A particle in a polyiamond of 17 triangles

▲A ▼B ▲C ▼D ▲E ·· ▲F
▼G ▲H ▼I ▲J ▼K ▲L ▼M
·· ▼N ·· ▼O ▲P ▼Q ··

These equilateral triangles of side 1 are joined along their common edges. Bound the lowest eigenvalue λ₁ of the continuum −∇² with hard walls. Which corners limit the accuracy?

Bounds are rounded outwards (lower ones down, upper ones up), and the tabulated levels μ are rounded down. Gaps come from the printed bounds.

The area is 17√3/4, so Faber–Krahn gives λ₁ ≥ 2.468. Along the three lattice directions, chord lengths ℓ are at most (4, 3, 3) in I and L; (3, 3, 3) in C and D; (4, 3, 2) in H, J and K. Each chord costs at least π²/ℓ², |∇ψ|² is 2/3 of the three squared derivatives' sum, and no triangle, listed or not, has a smaller Σ1/ℓ² than the first, so λ₁ ≥ (2π²/3)(1/16 + 1/9 + 1/9) ≥ 1.873.

Crouzeix–Raviart functions are linear on each triangle and match only at edge midpoints. Their lowest level μ obeys μu = 16u − 4s, where s sums u over the other edges of an edge's two triangles. By Collatz–Wielandt, the largest s/u for any positive u on the 19 inner edges bounds μ from below:

edge | u | s | s/u ≤
AB | 20 | 19 + 46 = 65 | 3.250
AG | 19 | 20 + 41 = 61 | 3.211
BC | 46 | 20 + 49 + 81 = 150 | 3.261
CD | 49 | 46 + 81 + 32 = 159 | 3.245
CI | 81 | 46 + 49 + 77 + 93 = 265 | 3.272
DE | 32 | 49 + 55 = 104 | 3.250
EK | 55 | 32 + 84 + 64 = 180 | 3.273
FM | 11 | 34 | 3.091
GH | 41 | 19 + 77 + 37 = 133 | 3.244
HI | 77 | 81 + 41 + 37 + 93 = 252 | 3.273
HN | 37 | 41 + 77 = 118 | 3.190
IJ | 93 | 81 + 77 + 84 + 62 = 304 | 3.269
JK | 84 | 55 + 93 + 62 + 64 = 274 | 3.262
JO | 62 | 93 + 84 + 25 = 202 | 3.259
KL | 64 | 55 + 84 + 34 + 36 = 209 | 3.266
LM | 34 | 11 + 64 + 36 = 111 | 3.265
LQ | 36 | 64 + 34 + 19 = 117 | 3.250
OP | 25 | 62 + 19 = 81 | 3.240
PQ | 19 | 36 + 25 = 61 | 3.211

So μ ≥ 16 − 4×36/11 = 32/11, from EK and HI. Liu's bound 1/λ₁ ≤ 1/μ + (0.1893h)² allows for what such functions miss on triangles of side h. With h = 1 it gives λ₁ ≥ 2.634. From above, take a continuous piecewise linear ψ with these values on the lattice with h = 1/2, where dots lie on the wall:

     ·   ·   ·   ·   ·       ·
   ·   6  10  11   8   ·   ·   ·
 ·   5  12  17  17  11   ·   1   ·
   ·   7  12  16  17  11   4   ·
     ·   4   ·  11  12   7   ·
       ·   ·   ·   6   5   ·
         ·       ·   ·   ·

With Σψ² = 2456 and Σψψ′ = 5738 over neighbouring pairs, λ₁ ≤ 32(7368 − 5738)/(7368 + 5738) ≤ 3.980. On finer meshes, the same two methods give:

h | edges | μ | lower | upper | gap/upper | time
1/2 | 89 | 3.294 | 3.199 | 3.974 | 20% | 10 ms
1/4 | 382 | 3.4424 | 3.416 | 3.691 | 7.5% | 20 ms
1/8 | 1580 | 3.503 | 3.496 | 3.600 | 2.9% | 50 ms
1/16 | 6424 | 3.5289 | 3.527 | 3.568 | 1.1% | 0.3 s (also bounding λ₂ to λ₅)

The finest mesh also proves λ₂ ≥ ρ = 6. For a normalized trial state u of energy Λ < ρ and a field σ with div σ = −Λu, let η² = ∫|σ − ∇u|². Lehmann–Goerisch gives 1/λ₁ ≤ 1/Λ + ρη²/(Λ²(ρ − Λ)).

degree | triangles | η² | lower | upper Λ | gap/upper | time
2 | 68 | 0.074 | 3.42 | 3.60 | 5.0% | 10 ms
4 | 68 | 0.019 | 3.513 | 3.560 | 1.3% | 20 ms
2 | 132, graded | 0.0113 | 3.529 | 3.5575 | 0.80% | 20 ms
4 | 196, graded | 8.95×10⁻⁵ | 3.54718 | 3.54740 | 0.0062% | 40 ms

At a corner of angle θ, ψ grows as r to the power 180°/θ. With degree 4 and no grading, the small triangles that touch singular corners hold these shares of η²:

corner shared by | angle | exponent | share
HIJNO | 300° | 3/5 | 71.9%
EFKLM | 300° | 3/5 | 27.4%
the other six together | – | – | 0.3%

The rest of the mesh holds 0.4%.